The one-dimensional soft-Coulomb model of [He–H–H–H]²⁺

Three electrons on a continuous line repel by w(r) = 1/√(r² + 1), in atomic units. Fixed nuclei of charges 2, 1, 1 and 1 at x = −3.75, 0.25, 2.25 and 3.75 attract each with v(x) = −2/√((x + 3.75)² + 1) − 1/√((x − 0.25)² + 1) − 1/√((x − 2.25)² + 1) − 1/√((x − 3.75)² + 1). E is the lowest quartet, and E′ the second quartet. Nuclear repulsion is not included.

Bounds, including those on v and orbital energies, are rounded outwards (lower ones down, upper ones up). Gaps come from the printed numbers.

Cutting the line at ±13 with Neumann conditions can only lower E, and v ≥ −0.416 outside. With one, two or three electrons out there, their repulsion dropped and the rest bounded as below, the energy is at least −3.975 − 0.416 = −4.391, −2.119 − 2 × 0.416 = −2.951 or −3 × 0.416 = −1.248. So a lower bound for |x| < 13 holds on the whole line, up to −4.391.

At the nuclei, v(−3.75) = −2 − 1/√17 − 1/√37 − 1/√57.25 = −2.539, v(0.25) = −2/√17 − 1 − 1/√5 − 1/√13.25 = −2.207, v(2.25) = −2/√37 − 1/√5 − 1 − 1/√3.25 = −2.331 and v(3.75) = −2/√57.25 − 1/√13.25 − 1/√3.25 − 1 = −2.094. Inside the cuts, orbitals 1 to 6 have energies of at least −2.119, −2.050, −1.768, −1.436, −1.195, −0.931. Dropping w gives E ≥ −2.119 − 2.050 − 1.768 = −5.937.

A preliminary trial state gives E ≤ −5.13. Bazley's inequality w ≥ P[P(w + c)⁻¹P]⁻¹P − c holds for any projection P and shift c > 0. If P keeps the orbital products with energy under the cutoff −5.13 + 3c, all others stay at or above −5.13, and a finite matrix gives the bound. Projected singly, the pairs in the orbitals (1,2,3), even or odd under exchange, would trade means for harmonic means:
pair | number | ⟨w⟩ | 1/⟨1/(w + 0.02)⟩ − 0.02
(1,2) odd | 1 | 0.278 − 0.073 ≈ 0.205 | 0.187
(1,3) odd | 1 | 0.499 − 0.126 ≈ 0.373 | 0.322
(2,3) odd | 1 | 0.295 − 0.036 ≈ 0.259 | 0.207
First order is about −5.937 + 0.205 + 0.373 + 0.259 ≈ −5.100. The cutoff −5.07 keeps seven quartets and gives −5.155. The best trial state's main configurations in the first eight orbitals have these uncertified weights.
orbitals | energy | in that matrix's lowest state | in the best trial state
(1,2,3) | −2.119 − 2.050 − 1.768 = −5.937 | 0.9610 | 0.9497
(1,3,4) | −2.119 − 1.768 − 1.436 = −5.323 | 0.0147 | 0.0173
(1,2,4) | −2.119 − 2.050 − 1.436 = −5.605 | 0.0129 | 0.0105
(1,2,5) | −2.119 − 2.050 − 1.195 = −5.364 | 0.0074 | 0.0079
(2,3,4) | −2.050 − 1.768 − 1.436 = −5.254 | 0.0027 | 0.0052
(2,3,5) | −2.050 − 1.768 − 1.195 = −5.013 | left out | 0.0046
(1,2,6) | −2.119 − 2.050 − 0.931 = −5.100 | 0.0006 | 0.0009
all others | – | 0.0007 | 0.0039

Rayleigh–Ritz with walls at ±13 gives upper bounds, and gaps are relative to w's effect, 0.800.
c | cutoff | Neumann states | lower | upper | gap | time
0.02 | −5.07 | 7 | −5.155 | −5.127 | 3.5% | 0.12 s
0.2 | −4.53 | 18 | −5.1404 | −5.1335 | 0.86% | 0.13 s
0.5 | −3.63 | 73 | −5.1376 | −5.1362 | 0.18% | 0.17 s
1 | −2.13 | 312 | −5.13685 | −5.13656 | 0.036% | 0.33 s
2 | 0.87 | 1341 | −5.136673 | −5.136637 | 0.0045% | 3.4 s
So −5.136673 ≤ E ≤ −5.136637. The trial state has ⟨Σw⟩ ≈ 0.767 and largest natural occupations 0.999, 0.998, 0.998, 0.002, with 1.02, 0.82, 0.54 and 0.62 electrons nearest to x = −3.75, 0.25, 2.25 and 3.75.

The same method encloses the other state.
state | bound without w (inside the cuts) | main orbitals and weight | lower | upper | minus E
second quartet | −5.605 | (1,2,4), 89% | −4.777918 | −4.777860 | [0.358719, 0.358813]

Moving the four nuclei gives:
spacings | nuclear repulsion | that plus E | E′ − E
3, 1, 0.5 | 3.7076 | [−2.15632, −2.15599] | [0.40582, 0.40641]
3.5, 1.5, 1 | 2.9037 | [−2.57668, −2.57650] | [0.39292, 0.39372]
4, 2, 1.5 | 2.3548316 | [−2.781842, −2.781805] | [0.358719, 0.358813]
4.5, 2.5, 2 | 1.9731 | [−2.86458, −2.86443] | [0.31120, 0.31163]
5.5, 3.5, 3 | 1.4877 | [−2.87880, −2.87875] | [0.20682, 0.20708]
The total falls at each step outwards.